One electron on the bare nuclei of HClO₃S (SMILES O=S(=O)(O)Cl)

The 6 nuclei of HClO₃S are fixed by this idealized Z-matrix, in bohr and degrees:
O1
S2 O1 2.75
O3 S2 2.75 O1 123
O4 S2 3.05 O1 109 O3 125
Cl5 S2 3.85 O1 106 O3 −120
H6 O4 1.85 S2 107 O1 −130
One nonrelativistic electron in ℝ³ has H = −½Δ − Σ Zᵢ/rᵢ in atomic units. We enclose the deepest levels of this ion, HClO₃S⁵⁷⁺.

Bounds are rounded outwards (lower ones down, upper ones up). Percentages come from the printed numbers.

Near a nucleus Z, the other 5 attract by Φ + U₁ + U₂ + …, where the multipole Uₗ has the angular mean square (Mₗrˡ)²/(2l+1), so M₁ is the field. Its 1s level should be near e = −Z²/2 − Φ. Distances are shown rounded, but all sums use them unrounded.
S2: Φ = 2×8/2.75 + 8/3.05 + 17/3.85 + 1/4.003 ≈ 13.107, so e ≈ −141.107. The fields, 1.1 from Cl5, 1.1 from O1, 1.1 from O3, 0.86 from O4 and 1 more, combine to M₁ = 0.314; M₂ = 0.215 and M₃ = 0.333.
Cl5: Φ = 8/5.31 + 16/3.85 + 8/5.27 + 8/5.57 + 1/6.68 ≈ 8.766, so e ≈ −153.266. The fields, 1.1 from S2, 0.29 from O3, 0.28 from O1, 0.26 from O4 and 1 more, combine to M₁ = 1.81; M₂ = 0.377 and M₃ = 0.082.

Cutting space into disjoint balls and their exterior, with Neumann conditions, lowers every level. For a nucleus alone in a ball of radius d, the slopes of hydrogen's regular s and p solutions at Zd give floors, in units of Z²: Cl (d = 0.9) has its first two levels above −0.501×289 and −0.126×289; S (d = 0.8) has its first two levels above −0.501×256 and −0.129×256; O (d = 0.6) has no level under −0.509×64; H (d = 0.5) has no level under −3.056. In S2's ball the others attract by at most Σ Z/(distance − 0.8) ≈ 2×8/1.95 + 8/2.25 + 17/3.05 + 1/3.20, which rounds up to 17.7. The exterior's potential is harmonic, so it is lowest on some ball's surface. For each ball, here are that attraction, the floors under its first two levels, and the floor under the potential on its surface.
ball | others | first | second | surface
O1 | 15.1 | −47.7 | – | −28.5
S2 | 17.7 | −146.0 | −50.8 | −37.7
O3 | 15.3 | −47.9 | – | −28.7
O4 | 14.7 | −47.3 | – | −28.1
Cl5 | 11.0 | −155.8 | −47.5 | −29.9
H6 | 16.8 | −19.9 | – | −18.8
So at most 2 levels lie under ρ = −50.8, set by S2's second level, and the ground energy is at least −155.8, against −1682 for the united atom. The balls tried give no ρ a full hartree above the 1s levels of O, so those aren't enclosed.

With that count, Temple's lower bound lies about σ²/(−50.8 − e) under the energy of a trial function with variance σ². A plain 1s has σ² ≈ M₁²/Z² + 9M₂²/2Z⁴ + 45M₃²/Z⁶. The factor 1 + Σ Uₗ(1/(lZ²) + r/((l+1)Z)), over l ≤ L, cancels those multipoles and gains about 9M₁²/4Z⁴ + 15M₂²/2Z⁶ + 525M₃²/8Z⁸.
S2: σ² ≈ 0.314²/256 + 0.215²/14564 + 0.333²/372827 ≈ 0.00039, and with every remainder bounded it is at most 0.00039, costing 0.00039/90.3 = 4.3×10⁻⁶. Polarizing gains 3.4×10⁻⁶ + 2.1×10⁻⁸ + 1.7×10⁻⁹, and leaves σ² ≤ 3.5×10⁻⁶, 3.0×10⁻⁷, 1.2×10⁻⁹ for L = 1, 2, 3.
Cl5: σ² ≈ 1.81²/289 + 0.377²/18560 + 0.082²/536390 ≈ 0.011, and with every remainder bounded it is at most 0.012, costing 0.012/102 = 0.00012. Polarizing gains 8.8×10⁻⁵ + 4.4×10⁻⁸ + 6.3×10⁻¹¹, and leaves σ² ≤ 8.6×10⁻⁶, 7.2×10⁻⁸, 5.7×10⁻⁸ for L = 1, 2, 3.

Lehmann's method treats the 2 functions together: if (H−λ)(H−ρ) is negative on the span of m of them, m levels lie between λ and ρ. Terms between sites are bounded by Cauchy–Schwarz. This and Ritz's upper bounds take 0.2 s of interval arithmetic. The table has each level's enclosure without polarization, its widths before rounding as L grows, and the best enclosure.
level | near | L=0 | widths at L=1, 2, 3 | best | width/Φ
1 | Cl5 | [−153.26638, −153.26626] | 8×10⁻⁸, 6×10⁻¹⁰, 5×10⁻¹⁰ | [−153.266354087, −153.266354085] | 2×10⁻⁸%
2 | S2 | [−141.1065309, −141.1065265] | 4×10⁻⁸, 3×10⁻⁹, 2×10⁻¹¹ | [−141.106529939, −141.106529938] | 8×10⁻⁹%

To more digits Cl5's e is in [−153.2662655, −153.2662654], so level 1 lies between 8.85×10⁻⁵ and 8.87×10⁻⁵ below it. The balls' −155.8 was 1.7% too low.